Sharing the kinetic energy among the terms of the potential 10 ln r + 10r³ + r⁴

In the continuum in three dimensions, H = −∇² + V(r) (ħ = 1, mass ½), with V(r) = 10 ln r + 10r³ + r⁴. Bound the lowest level E for ℓ = 0, ℓ = 1 and ℓ = 3 by splitting H into three one-term problems. Errors, in brackets, are relative to the kinetic energy.

Bounds are rounded outwards (lower ones down, upper ones up), and the scaled levels ε are rounded down. Errors come from the printed numbers.

Give each term a share x of T = −∇². The lowest level of a sum is at least the sum of the lowest levels, which by scaling are 10[ε − ½ ln(10/x)] for 10 ln r, 10^(2/5) x^(3/5) ε for 10r³ and x^(2/3) ε for r⁴. Each ε is the level for coefficients of unit size. It depends on λ, where the centrifugal term is (λ² − ¼)/r². Validated node counts bound ε from below. The best shares make ⟨T⟩ equal in the pieces' own ground states. Next, λ²/r² can have its own shares y, so that a piece's kinetic part is proportional to x(−d²/dr² − 1/(4r²)) + yλ²/r², and its own λ is λ√(y/x). The best y make the pieces agree on ⟨1/r²⟩ too. Moments are uncertified, as is a piece's slack, which is its energy in the true state minus its lowest level. Errors are measured from the middle of the true level's interval.

For ℓ = 0, λ = 0.5, and the true level has 1.70384 < E < 1.70385, ⟨T⟩ ≈ 8.08 and ⟨1/r²⟩ ≈ 11.9. With ε = 1.04433, 3.45056 and 3.79967, equal shares give −6.563 + 4.483 + 1.827, or E ≥ −0.26 (24%), and ⟨T⟩ ≈ 15.0, 8.07 and 3.65. Shares 0.6261, 0.342 and 0.0319 give −3.411 + 4.553 + 0.382, or E ≥ 1.52 (2.3%), with ⟨T⟩ ≈ 7.99, 7.99 and 7.99, and ⟨1/r²⟩ ≈ 13.0, 10.1 and 9.64. With both kinds of share:
term | x | y | own λ | ε | level | ⟨1/r²⟩ | share of slack
10 ln r | 0.55 | 0.737 | 0.57879 | 1.10645 | −3.438 | 12.0 | 51%
10r³ | 0.41 | 0.242 | 0.38414 | 3.15045 | 4.635 | 12.0 | 41%
r⁴ | 0.04 | 0.021 | 0.36228 | 3.38397 | 0.396 | 12.0 | 8%
This sums to E ≥ 1.59 (1.4%), so y removes 38% of the error. The radial function exp(−½(r/b)²) has ⟨H⟩ ≈ 1.5/b² + 0.18245 + 10 ln b + 22.5676b³ + 3.75b⁴. At b = 0.433 that is 8.0005 − 8.1877 + 1.8321 + 0.1318, so E ≤ 1.777 (0.91%). The radial function exp(−½(r/b)^1.7) has ⟨H⟩ ≈ 1.109878/b² + 1.52146 + 10 ln b + 37.2193b³ + 7.55463b⁴. At b = 0.37 that is 8.10722 − 8.42106 + 1.88527 + 0.14159, so E ≤ 1.7131 (0.11%).

For ℓ = 1, λ = 1.5, and the true level has 12.33273 < E < 12.33274, ⟨T⟩ ≈ 12.1 and ⟨1/r²⟩ ≈ 3.30. With ε = 1.64114, 6.19185 and 7.10844, equal shares give −0.59 + 8.05 + 3.42, or E ≥ 10.8 (13%), and ⟨T⟩ ≈ 15.0, 14.5 and 6.83. Shares 0.414, 0.5255 and 0.0605 give 0.489 + 10.572 + 1.095, or E ≥ 12.15 (1.5%), with ⟨T⟩ ≈ 12.1, 12.1 and 12.1, and ⟨1/r²⟩ ≈ 3.63, 3.10 and 3.00. With both kinds of share:
term | x | y | own λ | ε | level | ⟨1/r²⟩
10 ln r | 0.29 | 0.4897 | 1.9492 | 1.8255 | 0.5527 | 3.32
10r³ | 0.631 | 0.46 | 1.2807 | 5.56999 | 10.6138 | 3.31
r⁴ | 0.079 | 0.0503 | 1.1969 | 6.05592 | 1.1150 | 3.32
This sums to E ≥ 12.281 (0.43%), so y removes 72% of the error. The radial function r exp(−½(r/b)^1.9) has ⟨H⟩ ≈ 2.237005/b² + 4.03007 + 10 ln b + 53.7099b³ + 11.1135b⁴. At b = 0.429 that is 12.15493 − 4.43291 + 4.24059 + 0.37643, so E ≤ 12.3391 (0.053%).

For ℓ = 3, λ = 3.5, and the true level has 31.57458 < E < 31.57459, ⟨T⟩ ≈ 21.7 and ⟨1/r²⟩ ≈ 1.37. With ε = 2.28414, 12.2734 and 14.9234, equal shares give 5.84 + 15.95 + 7.17, or E ≥ 28.9 (12%), and ⟨T⟩ ≈ 15.0, 28.7 and 14.3. Shares 0.231, 0.6723 and 0.0967 give 4.002 + 24.294 + 3.144, or E ≥ 31.44 (0.62%), with ⟨T⟩ ≈ 21.6, 21.7 and 21.7, and ⟨1/r²⟩ ≈ 1.47, 1.34 and 1.32. With both kinds of share:
term | x | y | own λ | ε | level | ⟨1/r²⟩
10 ln r | 0.13 | 0.261 | 4.9593 | 2.58155 | 4.1015 | 1.37
10r³ | 0.75 | 0.649 | 3.2558 | 11.4968 | 24.3004 | 1.37
r⁴ | 0.12 | 0.09 | 3.0311 | 12.9702 | 3.1555 | 1.37
This sums to E ≥ 31.557 (0.081%), so y removes 87% of the error. The radial function r³ exp(−½(r/b)^2.1) has ⟨H⟩ ≈ 5.092368/b² + 6.35289 + 10 ln b + 85.4739b³ + 19.1784b⁴. At b = 0.484 that is 21.73847 − 0.90381 + 9.69102 + 1.05243, so E ≤ 31.5782 (0.017%).